Ground-state conditions on ⟨ZZ⟩ for the spin-1/2 XXZ model in a field on the pendant-spin NbO net, J = (1, 1), Δ = 0.5, h = 2

Spins 1/2 with Pauli matrices X, Y, Z sit on the infinite NbO net with one extra site hanging from every site. Its 3D cell has six sites (A1 to A3, B1 to B3), and A2(−1,−1,0) is A2 shifted by (−1,−1,0) cells. Each cell's nine bonds form two symmetry classes:
class 1, J₁ = 1: A1–A2, A1–A2(−1,−1,0), A1–A3(−1,0,0), A1–A3(0,0,1), A2–A3, A2–A3(0,1,1) (making a connected net)
class 2, J₂ = 1: A1–B1, A2–B2, A3–B3 (to the pendant sites, making dimers)
H = Σ J (XᵢXⱼ + YᵢYⱼ + Δ ZᵢZⱼ) − h Σ Zᵢ counts each bond once, with Δ = 0.5 and h = 2. Bound z₁, the mean of ⟨ZZ⟩ over the class-1 bonds, from both sides, for every periodic state that has the least energy per site, e.

Bounds and ranges are rounded outwards (lower ends down, upper ends up), and a tiny safety margin can shift even round values. Widths and percentages come from the printed numbers.

Let t₁, t₂ be the means of ⟨XX + YY⟩ over each class, z₁, z₂ those of ⟨ZZ⟩ over each class and m(A), m(B) those of ⟨Z⟩ over each letter's sites. Then e = t₁ + 0.5 t₂ + 0.5 z₁ + 0.25 z₂ − m(A) − m(B). Averaged over spin rotations about z, a bond has ⟨XX⟩ = ⟨YY⟩ = t/2. A ground state is stationary, ⟨[H, O]⟩ = 0 for any local O. It is also stable, ⟨P†[H, P]⟩ ≥ 0, as no local operator P can lower its energy (Bratteli–Kishimoto–Robinson). Both conditions are linear in the state, so they survive averaging over symmetries.

Call A1 site 0 and its neighbours A2, A3(−1,0,0), A3(0,0,1), A2(−1,−1,0), B1 sites 1 to 5. Then
  [H, X₀]/2i = −2Y₀ + 0.5 Y₀Z₁ + 0.5 Y₀Z₂ + 0.5 Y₀Z₃ + 0.5 Y₀Z₄ + 0.5 Y₀Z₅ − Z₀Y₁ − Z₀Y₂ − Z₀Y₃ − Z₀Y₄ − Z₀Y₅
  [H, Y₀]/2i = 2X₀ − 0.5 X₀Z₁ − 0.5 X₀Z₂ − 0.5 X₀Z₃ − 0.5 X₀Z₄ − 0.5 X₀Z₅ + Z₀X₁ + Z₀X₂ + Z₀X₃ + Z₀X₄ + Z₀X₅
For P = aX₀ + ibY₀, stability reads a²(2m(A) − 2z₁ − 0.5 z₂ − 2t₁ − 0.5 t₂) + 2ab(−2 + 2m(A) + 0.5 m(B)) + b²(2m(A) − 2z₁ − 0.5 z₂ − 2t₁ − 0.5 t₂) ≥ 0 for all real a and b. In particular a = ±b gives 8m(A) − 4z₁ − z₂ − 4t₁ − t₂ − 4 + m(B) ≥ 0 and −4z₁ − z₂ − 4t₁ − t₂ + 4 − m(B) ≥ 0.

Any state bounds e from above. These repeat a unit along the given cell vectors, perhaps with commuting or disjoint gates on top, so that interval arithmetic can evaluate them on the infinite lattice.
optimized unit | repeated by | e ≤
twelve unentangled spins | (1,1,0) (1,0,1) (0,1,1) | −2.2115
twelve spins with 18 commuting gates exp(−iθSᶻSᶻ), one a bond, in local axes | (1,1,0) (1,0,1) (0,1,1) | −2.3857
two 12-site clusters | (1,1,2) (1,−1,0) (0,1,−1) | −2.3325
two 12-site clusters joined by four 4-site gates | (1,2,1) (1,0,1) (1,0,−1) | −2.3791

The matrix ⟨P†Q⟩ over any list of operators is positive semidefinite in every state. A ground state averaged over symmetries keeps its energy, so entries can be equated under translations and 48 point operations, and many vanish or coincide by spin symmetries and time reversal. Optimizing over the remaining entries, or moments, is a semidefinite program, whose dual certificate is verified in interval arithmetic. Lists are centred on A1 and B1, with 1 included, and reach is the sum of an operator's sites' distances from the centre, in bonds. This positivity uses X, Y, Z to reach 2 (66+18); H's own bond strings to reach 3 (63+15); other Pauli strings on bonds to reach 1 (30+6); products of spins two steps apart to reach 2 (234+36). Stability uses X, Y, Z to reach 2 (66+18); bond strings to reach 1 (45+9). The equations come from those short products O of two listed operators whose commutator needs no new moment. Each row minimizes and maximizes z₁, and also e where no trial energy is assumed.
row | constraints | moments | equations | z₁ | width, of the possible 2 | e | seconds for z₁
1 | positivity, and e at most the unentangled state's | 674 | 0 | −0.666 to 0.202 | 43% | ≥ −2.4822 | 4
2 | positivity, and e at most the best trial state's | 674 | 0 | −0.430 to 0.011 | 22% | ≥ −2.4822 | 4
3 | positivity and stationarity, with no trial state | 674 | 10 | −1.000 to 1.000 | 100% | −2.4804 to 2.7501 | 2
4 | row 3, and stability for P on one site | 674 | 10 | −0.816 to 0.806 | 81% | −2.4804 to −1.2781 | 2
5 | row 3, and stability for sums of one-site operators | 770 | 18 | −0.637 to 0.493 | 57% | −2.4804 to −1.4043 | 4
6 | row 5, with bond strings in those sums | 962 | 42 | −0.577 to 0.123 | 35% | −2.4802 to −1.5559 | 6
7 | row 6 without stationarity | 962 | 0 | −0.611 to 0.139 | 38% | −2.4804 to −1.5463 | 4
8 | row 6, and e at most the best trial state's | 962 | 42 | −0.411 to −0.047 | 18% | ≥ −2.4802 | 5
9 | row 8 with longer lists | 2317 | 117 | −0.327 to −0.064 | 13% | ≥ −2.4560 | 41

Row 9 takes X, Y, Z to reach 3 (186+66); three-spin products to reach 2 (270+0) for positivity and X, Y, Z to reach 3 (186+66) for stability. The trial energy alone (row 2) leaves a window of 0.441, stability and stationarity alone (row 6) leave 0.7, and together (row 8) they leave 0.364. With no wavefunction at all, the conditions prove e ≤ −1.5559, which is weaker than even the unentangled state.

The rows' certificates aren't printed. Row 9 gives the best lower bound on e, and a trial state the best upper one. So −2.4560 ≤ e ≤ −2.3857, which is 0.1742 to 0.2445 below the unentangled state's −2.2115.
The result is −0.327 ≤ z₁ ≤ −0.064, from row 9. The unentangled state has 0.058, which is ruled out, and the best trial state has −0.130. Row 8 also bounds other symmetry-averaged means:
mean | proved range
t₁ | −1.078 to −0.883
t₂ | −0.867 to −0.374
z₂ | −0.154 to 0.248
XX on A1–A3 (2 steps apart) | 0.170 to 0.496
XX on A1–B2 (2 steps apart) | 0.127 to 0.288
XX on A1–A1(1,0,0) (3 steps apart) | −0.567 to 0.014

At other fields, row 6 needs no trial state to give:
h | z₁ | e | width of e's range, relative to its lower end
0.5 | −0.609 to 0.019 | −1.9034 to −1.2352 | 35%
1 | −0.586 to 0.031 | −2.0376 to −1.2555 | 38%
1.5 | −0.580 to 0.060 | −2.2381 to −1.3239 | 41%
2.5 | −0.575 to 0.228 | −2.7517 to −1.9302 | 30%
3 | −0.572 to 0.363 | −3.0473 to −2.3548 | 23%
The row for h = 4 is left out, as the solver stopped short there.